The equation of state of the spinless model with two repulsions on the frustrated diamond chain

Spinless fermions move on an infinite one-dimensional lattice with sites A, B and C in each cell. Each cell's bonds, with the far end's cell offset in brackets, are of three types:
  α (sides): A–B, A–C, B–A(1), C–A(1), with t = 1, V = 2
  β (short diagonals): B–C, with t = −1, V = 2
  γ (farther pairs): A–A(1), with t = 0, V = 0.5
Coordination numbers are 6 for A, and 3 for B and C.

  H = Σ_bonds [−t T_ij + V n_i n_j],

with T_ij = c†_i c_j + h.c. and n_i = c†_i c_i. Let e(n) be the ground-state energy per site at n fermions per site. What do bounds on it prove about the chemical potential, the charge gap at n = 2/3 and phase separation?

Bounds are rounded outwards (lower ones down, upper ones up), the lines' intercepts down and trial values Φ up. Percentages come from the printed numbers.

Lower bounds come from Anderson's argument. In a symmetry-averaged state equivalent terms have equal means, so one cell of H − μ Σ n_i has the same mean as any cluster operator h with the same total coefficient for each type of term. That mean is at least the lowest level of h over all particle numbers. The equivalent sites are B ~ C. The coefficients are optimized on the sites A0 B0 C0 A1 B1 C1, and then on A0 B0 C0 A1 B1 C1 A2 B2 C2 A3 B3 C3 A4, there with T_ij and n_i n_j allowed on further pairs, in 2 s a point. Sites are named by position, so B1 is site B of cell 1. Upper bounds are from matrix-product states of bond dimension up to 56. The gap between the two is given relative to the energy that the upper bound gains over uncorrelated sites, filled at random.

At n = 2/3, with sites numbered from 1 as listed, the coefficients on six sites, at μ = 4.1, round to
  h = −2.2(T_24 + T_34)/2 − 1.8(T_45 + T_46)/2 + 0.3 T_23 + 0.7 T_56 + 2.38(n_1 n_2 + n_1 n_3)/2 + 2.95(n_2 n_4 + n_3 n_4)/2 + 2.67(n_4 n_5 + n_4 n_6)/2 + 0.8 n_2 n_3 + 1.2 n_5 n_6 + 0.5 n_1 n_4 − 1.89 n_1 − 2.21 n_4 − 4.2(n_2 + n_3)/2 − 4(n_5 + n_6)/2.
With 0, 1, 2, … fermions the lowest levels are about 0.00, −3.95, −5.87, −7.296, −7.296, −6.85, −1.80. The proved minimum gives e ≥ [−7.2962 + 4.1 × 2]/3 ≥ 0.3012. A separate certificate, not shown, has less rounded coefficients, and its own minimum over all particle numbers gives 0.3014.

The table's other lower bounds, including all those on 13 sites, come from separate certificates that are not shown. Unless stated otherwise, what follows uses the better lower bound in each row. Each certificate holds at every density, as a line of slope μ below e(n).
n | lower bound, 6 sites | lower bound, 13 sites | upper bound | uncorrelated sites | gap | the better bound's line
1/9 | −0.2637 | −0.2510 | −0.2461 | 0.0432 | 1.7% | −0.0357 − 1.938n
1/6 | −0.3954 | −0.3398 | −0.3308 | 0.0972 | 2.1% | −0.1548 − 1.11n
1/3 | −0.3500 | −0.3334 | −0.3333 | 0.3889 | 0.014% | −0.5171 + 0.551n
1/2 | −0.2288 | −0.1781 | −0.1684 | 0.8750 | 0.93% | −1.0811 + 1.806n
2/3 | 0.3014 | 0.3462 | 0.3471 | 1.5556 | 0.074% | −3.4125 + 5.638n
7/9 | 1.1707 | 1.2058 | 1.2164 | 2.1173 | 1.2% | −5.4901 + 8.609n
5/6 | 1.6666 | 1.7221 | 1.7303 | 2.4306 | 1.2% | −6.4079 + 9.756n
Exactly, e(0) = 0 and e(1) = 3.5.

Since e is convex, its slopes on either side of n lie between those of any chords to a lower and a higher density. The best chords give:
  n = 1/9: μ ≥ (−0.2510 − 0)/(1/9) ≥ −2.26 and μ ≤ (−0.3308 + 0.2510)/(1/18) ≤ −1.43
  n = 1/6: μ ≥ (−0.3398 + 0.2461)/(1/18) ≥ −1.69 and μ ≤ (−0.3333 + 0.3398)/(1/6) ≤ 0.04
  n = 1/3: μ ≥ (−0.3334 + 0.3308)/(1/6) ≥ −0.02 and μ ≤ (−0.1684 + 0.3334)/(1/6) ≤ 0.99
  n = 1/2: μ ≥ (−0.1781 + 0.3333)/(1/6) ≥ 0.93 and μ ≤ (0.3471 + 0.1781)/(1/6) ≤ 3.16
  n = 2/3: μ ≥ (0.3462 + 0.1684)/(1/6) ≥ 3.08 and μ ≤ (1.2164 − 0.3462)/(1/9) ≤ 7.84
  n = 7/9: μ ≥ (1.2058 − 0.3471)/(1/9) ≥ 7.72 and μ ≤ (1.7303 − 1.2058)/(1/18) ≤ 9.45
  n = 5/6: μ ≥ (1.7221 − 1.2164)/(1/18) ≥ 9.10 and μ ≤ (3.5 − 1.7221)/(1/6) ≤ 10.67
The charge gap at n = 2/3, the jump of the slope, is at most 7.84 − 3.08 = 4.76. Chords cannot show that it is positive.

If two densities coexist, e is linear between them. That rules out these pairs, and any that enclose them:
  0 and 1/6: mixed with weights 1/3 and 2/3, they have energy at least −0.2266, but e(1/9) ≤ −0.2461;
  1/9 and 1/3: mixed with weights 3/4 and 1/4, they have energy at least −0.2716, but e(1/6) ≤ −0.3308;
  1/6 and 1/2: mixed with weights 1/2 and 1/2, they have energy at least −0.2590, but e(1/3) ≤ −0.3333;
  1/3 and 2/3: mixed with weights 1/2 and 1/2, they have energy at least 0.0064, but e(1/2) ≤ −0.1684;
  1/2 and 7/9: mixed with weights 2/5 and 3/5, they have energy at least 0.6522, but e(2/3) ≤ 0.3471;
  2/3 and 5/6: mixed with weights 1/3 and 2/3, they have energy at least 1.2634, but e(7/9) ≤ 1.2164;
  7/9 and 1: mixed with weights 3/4 and 1/4, they have energy at least 1.7793, but e(5/6) ≤ 1.7303.

At a given μ the density minimizes e − μn. A line a + sn and a trial value Φ of e − μn then require a + (s − μ)n ≤ Φ.
  At μ = 0.5 the state with n = 1/3 reaches −0.4999, so n ≥ (−0.4999 + 0.1548)/(−1.11 − 0.5) ≥ 0.21 and n ≤ (−0.4999 + 0.5171)/(0.551 − 0.5) ≤ 0.34.
  At μ = 2.5 the state with n = 1/2 reaches −1.4184, so n ≥ (−1.4184 + 1.0811)/(1.806 − 2.5) ≥ 0.48 and n ≤ (−1.4184 + 3.4125)/(5.638 − 2.5) ≤ 0.64.
  At μ = 5 the state with n = 2/3 reaches −2.9862, so n ≥ (−2.9862 + 1.0811)/(1.806 − 5) ≥ 0.59 and n ≤ (−2.9862 + 3.4125)/(5.638 − 5) ≤ 0.67.
  At μ = 7.5 the state with n = 2/3 reaches −4.6529, so n ≥ (−4.6529 + 3.4125)/(5.638 − 7.5) ≥ 0.66 and n ≤ (−4.6529 + 5.4901)/(8.609 − 7.5) ≤ 0.76.